Pairing of 19 active electrons in levels of a periodic 3×3×3 tight-binding lattice: quasi-spin bounds

The model keeps four levels at ε = 0, 3, 6, 9 (in model units), with room for 1, 6, 12, 8 time-reversed pairs. Of the 19 electrons, one in level 2 stays unpaired (seniority 1), and its fixed energy 3 is left out. With p_j pairs in level j, and S₊ = Σ S_j₊ creating a pair in any state,
H = 6 p₂ + 12 p₃ + 18 p₄ − G S₊S₋, G = 0.3.
Bound the lowest energy E in this sector.

Bounds are rounded outwards (lower ones down, upper ones up), and the terms that go into them to the safe side. Gaps come from the printed numbers, unless stated otherwise.

Blocking leaves Ω = 1, 5, 12, 8 places for 9 pairs. The levels are quasi-spins 1/2, 5/2, 6, 4, with S_j₊S_j₋ = p_j(Ω_j − p_j + 1). The Fermi sea p = (1, 5, 3, 0) gives E ≤ 66 − 0.3·(1·1 + 5·1 + 3·10) = 55.2. The total quasi-spin is ≤ 13, so its Casimir gives S₊S₋ ≤ 9·18 = 162 and E ≥ 66 − 0.3·162 = 17.4. The state φ that attains 162 fills each level to 9/26, and has energy (9/26)·318 − 48.6 ≤ 61.48.

Schur complement. The state φ draws 9 of 26 places without replacement, so its energy variance is (9·17/25)·[4500/26 − (318/26)²] ≤ 143.73. Orthogonal to φ the quasi-spin is ≤ 12, so S₊S₋ ≤ 8·17 and H ≥ 66 − 0.3·136 = 25.2. With φ's energy rounded down, the lower root of (61.476 − E)(25.2 − E) = 143.73 gives E ≥ 21.59.

Pair vibrations (RPA). Close the lowest two levels, with six pairs and energy 30. Let b = S_j₋/√Ω_j above and S_j₊/√Ω_j below. Then b†b is at most the number of excitations and [b, b†] ≤ 1, so Bogoliubov's sum of squares for true bosons, if stable, still bounds H from below. Give the bosons the coupling 0.15, and bound the other 0.15 of G by the Casimir. The modes solve
1/z + 5/(z − 6) + 12/(12 − z) + 8/(18 − z) = 1/0.15.
At z = 8.999 the left side is at most 0.1112 + 1.6673 + 3.9987 + 0.8888 < 1/0.15, so this chemical potential is stable, and the roots below that are ≤ 0.165 and 7.674. Their shifts from the closed levels give the zero-point energy, and the three extra pairs count at the chemical potential, so E ≥ 30 + 3·8.999 − (0.165 − 0) − (7.674 − 6) − 0.15·162 ≥ 30.85.

Two-level pieces. Write H as a sum of three pieces, each with one step of the spectrum and a share of G, so that E is at least the sum of their minima. With q pairs above level k, a piece is tridiagonal in q, for two quasi-spins that Perron–Frobenius makes maximal.
k | piece | quasi-spins | q | lowest ≥
1 | 6 q − 0.003 S₊S₋ | 1/2, 25/2 | 8 to 9 | 47.564
2 | 6 q − 0.189 S₊S₋ | 3, 10 | 3 to 9 | 2.135
3 | 6 q − 0.108 S₊S₋ | 9, 4 | 0 to 8 | −11.216
Piece 1 has diagonal (47.565, 53.541) and off-diagonal −0.003·(√153). Shifted by −47.564, its pivots are 0.00100, 4.6 > 0.
Piece 2 has diagonal (6.66, 9.258, 12.612, 16.722, 21.588, 27.21, 33.588) and off-diagonal −0.189·(√408, √800, √1080, √1176, √1040, √648). Shifted by −2.135, its pivots are 4.53, 3.90, 3.15, 2.35, 1.61, 2.00, 20 > 0.
Summing all three, E ≥ 38.48.

Barta. No off-diagonal element of H is positive, so E is at least the least local energy Hψ/ψ of any ψ > 0. With the amplitude Π x_j^p_j on each placement of the 9 pairs, Hψ/ψ = Σ 2ε_j p_j − G[9 + (Σ p_j/x_j)(Σ (Ω_j − p_j) x_j)]. For x = 1, 0.67, 0.276, 0.17, the five lowest of the 83 fillings p and the highest are
(0, 0, 1, 8): 156 − 0.3·(9 + 50.683·7.386) ≥ 40.99
(1, 0, 8, 0): 96 − 0.3·(9 + 29.986·5.814) ≥ 40.99
(1, 5, 3, 0): 66 − 0.3·(9 + 19.333·3.844) ≥ 41.00
(0, 0, 9, 0): 108 − 0.3·(9 + 32.609·6.538) ≥ 41.34
(0, 0, 2, 7): 150 − 0.3·(9 + 48.423·7.28) ≥ 41.54
(0, 4, 0, 5): 114 − 0.3·(9 + 35.382·5.492) ≥ 53.00
So E ≥ 40.99.

The projected BCS state (S₁₊ + 0.53 S₂₊ + 0.21 S₃₊ + 0.1 S₄₊)⁹|blocked⟩/9! has a squared norm of about 0.000291, the t⁹ coefficient of (1 + t) (1 + 0.2809 t)⁵ (1 + 0.0441 t)¹² (1 + 0.01 t)⁸. It has ⟨p⟩ ≈ 0.919, 3.77, 3.63, 0.683 and, from unrounded values, Σ 2ε_j⟨p_j⟩ ≤ 78.4372 and ⟨S₊S₋⟩ ≥ 114.0722, so E ≤ 78.4372 − 0.3·114.0722 ≤ 44.216. Barta's least and greatest local energies Hψ/ψ for a converged ψ > 0 (83 components, 10 ms) give 44.176 ≤ E ≤ 44.177, with ⟨p⟩ ≈ 0.918, 3.77, 3.59, 0.722. That upper bound is a gain of 11.023 on the sea, of which this projected state misses 0.35%.

The column G = 0.3 gives the gap from each lower bound above to 44.177, as a share of that gain. The other two use their own gains, and retuned, unrounded bounds.
method | G = 0.075 | G = 0.3 | G = 1.2 | time
Casimir | 1808% | 243% | 35% | <1 ms
Schur | 2055% | 205% | 14% | <1 ms
bosons | 124% | 121% | 23% | 70 ms
two-level pieces | 363% | 52% | 3.2% | 40 ms
Barta | 182% | 29% | 1.3% | 50 ms